Barta's bound for the Heisenberg model on a ring of 12

For 12 spins 1/2, H = Σ Sᵢ·Sⱼ over 12 bonds: 1–2, 1–12, 2–3, 3–4, 4–5, 5–6, 6–7, 7–8, 8–9, 9–10, 10–11, 11–12. Bound the lowest energy E with total Sᶻ = 0, and the step from E to the lowest energy with Sᶻ = 1.

Bounds are rounded outwards (lower ones down, upper ones up) unless marked “about”. Errors and the step's range come from the printed bounds.

Rotating the sublattice {1,3,5,7,9,11} by π about z (Marshall) makes every exchange element −1/2, so E ≥ min Hψ/ψ for any ψ > 0 on the 924 configurations with 6 spins down. By Lieb–Mattis the ground state has spin (6 − 6)/2 = 0, so E is its energy. If a counts antiparallel bonds, ψ = 1 has Hψ/ψ = 3 − a. As a is at most 12 and averages 12×2×6×6/(12×11) = 72/11, −9 ≤ E ≤ −3.545.

Take ψ = tᵃ with t = 1.41. Exchanging an antiparallel bond's spins adds −½t^(the change in a) to the diagonal energy. The worst configuration at each a:
a | configurations | down spins of the worst | Hψ/ψ
12 | 2 | {1,3,5,7,9,11} | −3 − ½(12t⁻²) ≥ −6.018
10 | 60 | {1,2,4,6,8,10} | −2 − ½(t² + 2 + 7t⁻²) ≥ −5.755
8 | 300 | {1,2,5,6,8,10} | −1 − ½(3t² + 2 + 3t⁻²) ≥ −5.737
6 | 400 | {1,2,5,6,9,10} | −½(6t²) ≥ −5.965
4 | 150 | {1,2,3,4,7,8} | 1 − ½(4t²) ≥ −2.977
2 | 12 | {1…6} | 2 − ½(2t²) ≥ 0.011
So E ≥ −6.018. Raising t worsens the row a = 6, and lowering it a = 12. Numerically, those values of a hold 3.1% and 15% of the true state's weight.

For comparison, H is the sum of the stars of 2 bonds around {1,3,5,7,9,11}, with the minima −(2 + 2)/4, so E ≥ −6×1 = −6.

The eigenvector certifies −5.38740 ≤ E ≤ −5.38739. Barta's and Rayleigh's bounds, each optimized, with parameters counted after symmetry and errors relative to that upper end:
  tᵃ (1 parameter): −6.001 (11%) and −5.219 (3.1%)
  + pairs at distance 2 (2 parameters): −6.001 (11%) and −5.310 (1.4%)
  + all pairs (5 parameters): −5.464 (1.4%) and −5.3856 (0.033%)
Rayleigh's best t is about 1.717, and at its unrounded value Barta's bound is about −8.8.

With 5 spins down, such functions give [−5.081, −5.03074]. So by them alone the singlet–triplet gap lies between −5.081 + 5.3856 = 0.3046 and −5.03074 + 5.464 = 0.43326. That sector's eigenvector certifies [−5.03155, −5.03154], and the two eigenvectors narrow the difference to [0.35584, 0.35586].